A copper complex with 2 nuclei, in a field

An electron spin 1/2 has H = 400 Sᶻ + Σ A S·I (model values, MHz) with 1 × ⁶³Cu (I = 3/2, A = 60) and 1 × ³¹P (I = 1/2, A = 20). Bound the lowest energy E at M = Sᶻ + Σ Iᶻ = −1/2 and 1/2.

Bounds are rounded outwards (lower ones down, upper ones up), and the pieces' minima and the coefficients in Hψ/ψ are rounded down. Gains and percentages come from the printed bounds.

A star of bonds has no sign problem, so by Perron–Frobenius each group's total spin K is maximal in the lowest state, K = (3/2, 1/2). Give each a piece A S·K + βSᶻ − μm, with m = Sᶻ + Kᶻ. These sum to H − μM if Σβ = 400 + μ, and then E ≥ μM + the sum of their minima. Their lower Breit–Rabi levels are −A/4 − μm − ½√(A²(K+½)² + 2Aβm + β²), or AK/2 ± β/2 − μm in the stretched states m = ±(K+½). With μ = 0, β = (326, 74) gives E ≥ −214.873 − 43.328 = −258.201 at every M.

Barta's bound is E ≥ min Hψ/ψ for any ψ > 0, with the off-diagonal elements made negative. View a group as 2K qubits with n up, and take ψ = Π zⁿ. To the diagonal energy, flip-flops add −Σ|A|z(2K − n)/2 with the electron up, and −Σ|A|n/(2z) with it down.

M = −1/2. The basis state Sᶻ = −1/2, Kᶻ = (1/2, −1/2) gives E ≤ −(400 + 60×1/2 − 20×1/2)/2 = −210. With μ = −31 the minima are:
  A = 60, β = 385, at m = 0: −15 − ½√(120² + 385²) ≥ −216.634
  A = 20, β = −16, at m = −1 (stretched): 5 + 8 − 31 ≥ −18.000
So E ≥ −216.634 − 18.000 + 15.5 = −219.134. With z = (4.27, 1), Hψ/ψ is at least:
  electron up, Σn = 1: −244.3 + 158.1n₁ + 20n₂, least at (0, 1): −224.3
  electron down, Σn = 2: −150 − 37.026n₁ − 20n₂, least at (2, 0): −224.052
So E ≥ −224.3 by Barta. Diagonalizing 4 states certifies [−219.1237, −219.1236], with ⟨Kᶻ⟩ ≈ (0.47, −0.50).

M = 1/2. The basis state Sᶻ = −1/2, Kᶻ = (3/2, −1/2) gives E ≤ −(400 + 60×3/2 − 20×1/2)/2 = −240. With μ = −26.8 the minima are:
  A = 60, β = 384, at m = 1: −15 + 26.8 − ½√(120² + 46080 + 384²) ≥ −216.200
  A = 20, β = −10.8, at m = −1 (stretched): 5 + 5.4 − 26.8 ≥ −16.400
So E ≥ −216.200 − 16.400 − 13.4 = −246. With z = (7.37, 1), Hψ/ψ is at least:
  electron up, Σn = 2: −523.3 + 251.1n₁ + 20n₂, least at (1, 1): −252.2
  electron down, Σn = 3: −150 − 34.071n₁ − 20n₂, least at (3, 0): −252.213
So E ≥ −252.213 by Barta. Diagonalizing 4 states certifies [−245.9953, −245.9952], with ⟨Kᶻ⟩ ≈ (1.48, −0.50).

Each bound's distance from the upper end of E's enclosure, relative to that end's gain below the basis state. The last two bounds optimize a log ψ that is quadratic in the n's:
M | gain | pieces | Barta | quadratic, lower | quadratic, upper
−1/2 | 9.1236 | 0.11% | 57% | −219.1237 (<0.01%) | −219.1236 (<0.01%)
1/2 | 5.9952 | 0.080% | 104% | −245.9953 (<0.01%) | −245.9952 (<0.01%)